Ground-state bootstrap of an anharmonic well in a magnetic field

A spinless particle of unit mass and charge moves in ℝ³, with ħ = 1, in a uniform field B = 2 along z. H = ½(p − A)² + V, with A = ½B(−y, x, 0) and
  V = 0.5(x² + y² + z²) + (x² + y² + z²)² − 0.5(x²y² + x²z² + y²z²) − 2xyz.
Bound the ground energy E₀ on both sides.

Bounds, including those on V and trial energies, are rounded outwards (lower ones down, upper ones up). Widths and growth factors come from the printed numbers, and keep two significant digits.

Expanded,
  H = 0.5p_x² + 0.5p_y² + 0.5p_z² − xp_y + yp_x + x⁴ + 1.5x²y² + 1.5x²z² + y⁴ + 1.5y²z² + z⁴ − 2xyz + x² + y² + 0.5z².
Means are averaged over the symmetries (x, y) → (−x, −y); (y, z) → (−y, −z) with complex conjugation; (x, y, z) → (y, −x, −z). The equations of motion are
  i[H, x] = p_x + y
  i[H, y] = p_y − x
  i[H, z] = p_z
  i[H, p_x] = p_y − 4x³ − 3xy² − 3xz² + 2yz − 2x
  i[H, p_y] = −p_x − 3x²y − 4y³ − 3yz² + 2xz − 2y
  i[H, p_z] = −3x²z − 3y²z − 4z³ + 2xy − z
and stationarity gives
  O = xp_x: ⟨p_x²⟩ + ⟨xp_y⟩ + ⟨yp_x⟩ − 4⟨x⁴⟩ − 3⟨x²y²⟩ − 3⟨x²z²⟩ + 2⟨xyz⟩ − 2⟨x²⟩ = 0
  O = yp_y: ⟨p_y²⟩ − ⟨xp_y⟩ − ⟨yp_x⟩ − 3⟨x²y²⟩ − 4⟨y⁴⟩ − 3⟨y²z²⟩ + 2⟨xyz⟩ − 2⟨y²⟩ = 0
  O = zp_z: ⟨p_z²⟩ − 3⟨x²z²⟩ − 3⟨y²z²⟩ − 4⟨z⁴⟩ + 2⟨xyz⟩ − ⟨z²⟩ = 0
No operator lowers the ground energy, so ⟨O†[H, O]⟩ ≥ 0:
  O = x − iy: −⟨xp_y⟩ + ⟨yp_x⟩ + ⟨x²⟩ + ⟨y²⟩ + 1 ≥ 0
  O = p_x + ip_y: −⟨p_x²⟩ − ⟨p_y²⟩ + 4⟨x³p_y⟩ − 3⟨x²yp_x⟩ + 3⟨xy²p_y⟩ + 3⟨xz²p_y⟩ − 4⟨y³p_x⟩ − 3⟨yz²p_x⟩ + 2⟨xzp_x⟩ − 2⟨yzp_y⟩ + 2⟨xp_y⟩ − 2⟨yp_x⟩ + 7.5⟨x²⟩ + 7.5⟨y²⟩ + 3⟨z²⟩ + 2 ≥ 0
  O = p_x − ip_y: ⟨p_x²⟩ + ⟨p_y²⟩ − 4⟨x³p_y⟩ + 3⟨x²yp_x⟩ − 3⟨xy²p_y⟩ − 3⟨xz²p_y⟩ + 4⟨y³p_x⟩ + 3⟨yz²p_x⟩ − 2⟨xzp_x⟩ + 2⟨yzp_y⟩ − 2⟨xp_y⟩ + 2⟨yp_x⟩ + 7.5⟨x²⟩ + 7.5⟨y²⟩ + 3⟨z²⟩ + 2 ≥ 0
  O = p_x − ix: −⟨p_x²⟩ + ⟨xp_y⟩ − ⟨yp_x⟩ − 4⟨x⁴⟩ − 3⟨x²y²⟩ − 3⟨x²z²⟩ + 2⟨xyz⟩ + 4⟨x²⟩ + 1.5⟨y²⟩ + 1.5⟨z²⟩ + 1.5 ≥ 0
  O = p_z − iz: −⟨p_z²⟩ − 3⟨x²z²⟩ − 3⟨y²z²⟩ − 4⟨z⁴⟩ + 2⟨xyz⟩ + 1.5⟨x²⟩ + 1.5⟨y²⟩ + 5⟨z²⟩ + 1 ≥ 0
Products of x and p are Weyl-ordered.

The lowest Landau level and V ≥ −0.001, which a sum of squares proves, give E₀ ≥ 0.999. With mixed moments, H equals 2.53 + Σ v†Gv, where the positive pivots of G's Gaussian elimination show that it is a sum of squares:
  v = (z², y², x², 1), G = [1, 0.75, 0.75, −0.646; 0.75, 1, 0.463, −0.565; 0.75, 0.463, 1, −0.565; −0.646, −0.565, −0.565, 0.476], pivots ≈ 1.0, 0.44, 0.41, 0.020
    v†Gv = x⁴ + 0.926x²y² + 1.5x²z² + y⁴ + 1.5y²z² + z⁴ − 1.13x² − 1.13y² − 1.292z² + 0.476
  v = (p_z, ixy, iz), G = [0.5, 0.528, −0.946; 0.528, 0.574, −1; −0.946, −1, 1.792], pivots ≈ 0.50, 0.016, 0.0021
    v†Gv = 0.5p_z² + 0.574x²y² − 2xyz + 1.792z² − 0.946
  v = (p_y, ip_x, iy, x), G = [0.5, −0.242, −1.03, −0.5; −0.242, 0.5, 0.5, 1.03; −1.03, 0.5, 2.13, 1.03; −0.5, 1.03, 1.03, 2.13], pivots ≈ 0.50, 0.38, 0.0082, 0.0071
    v†Gv = 0.5p_x² + 0.5p_y² − xp_y + yp_x + 2.13x² + 2.13y² − 2.06
So E₀ ≥ 2.53.

By themselves, squares O†O with O above weight 2 add nothing, since their leading terms can't cancel. They count in the rows that impose both ⟨O†O⟩ ≥ 0 and ⟨O†[H, O]⟩ ≥ 0. The weights are 1 for x, y and z and 2 for each momentum. The table has the least and greatest ⟨H⟩ that the constraints allow, for all O up to a weight, from exactly checked semidefinite duals. The width between them is relative to E₀ − min V ≈ 2.88.

constraints | free moments | lower | upper | width | seconds
squares only | 12 | 2.57 | none | — | 0.02
both, weight 2 | 13 | 2.57 | 3.46 | 0.31 | 0.04
both, weight 3 | 34 | 2.8777 | 2.910 | 0.011 | 0.2
both, weight 4 | 70 | 2.8799922 | 2.88021 | 7.6×10⁻⁵ | 2
both, weight 5 | 138 | 2.88000117 | 2.88000136 | 6.6×10⁻⁸ | 17

A trial state with 24 oscillator states a mode gives E₀ ≤ 2.88000119. With constraints left out at weight 3, each bound's distance from the opposite end of the best interval, [2.88000117, 2.88000119], grows by the factor in brackets:

restriction | lower | upper
momenta appear in no product | 2.867 (×5.6) | 3.37 (×16)
no O above weight 2 mixes variables | 2.859 (×9.1) | 2.99 (×3.7)
⟨O†[H, O]⟩ ≥ 0 only to weight 2, stationarity kept | 2.57 (×130) | 3.46 (×19)
⟨O†O⟩ only to weight 2 | 2.57 (×130) | 3.46 (×19)

With ⟨H⟩ at most the trial state's energy, the constraints bound other means, beside uncertified values.

mean of | certified at weight 3 | an optimum with squares only
L = xp_y − yp_x | [0.0003, 0.0036] | 0.0045
x² + y² | [0.4222, 0.4256] | 0.48
(x² + y²)² | [0.3399, 0.3445] | 0.23

The trial states (x + iy)ᵐ exp(−(x² + y²)/4v − z²/0.88) have energies
  m = 0: 0.25/v + 22643/27500 + 2.66v + 7.5v² ≤ 2.904 at v = 0.21
  m = 1: 0.5/v − 4857/27500 + 5.32v + 22.5v² ≤ 4.279 at v = 0.19
At B = 0, weight 3 and a trial state put the ground energy in [2.6575, 2.6605], so the diamagnetic shift is in [0.21950, 0.22251]. In other fields, at weight 3:

B | E₀ | ⟨xp_y − yp_x⟩
1 | [2.714, 2.751] | [−0.005, 0.009]
3 | [3.131, 3.158] | [−0.001, 0.011]
4 | [3.453, 3.475] | [0.0002, 0.0098]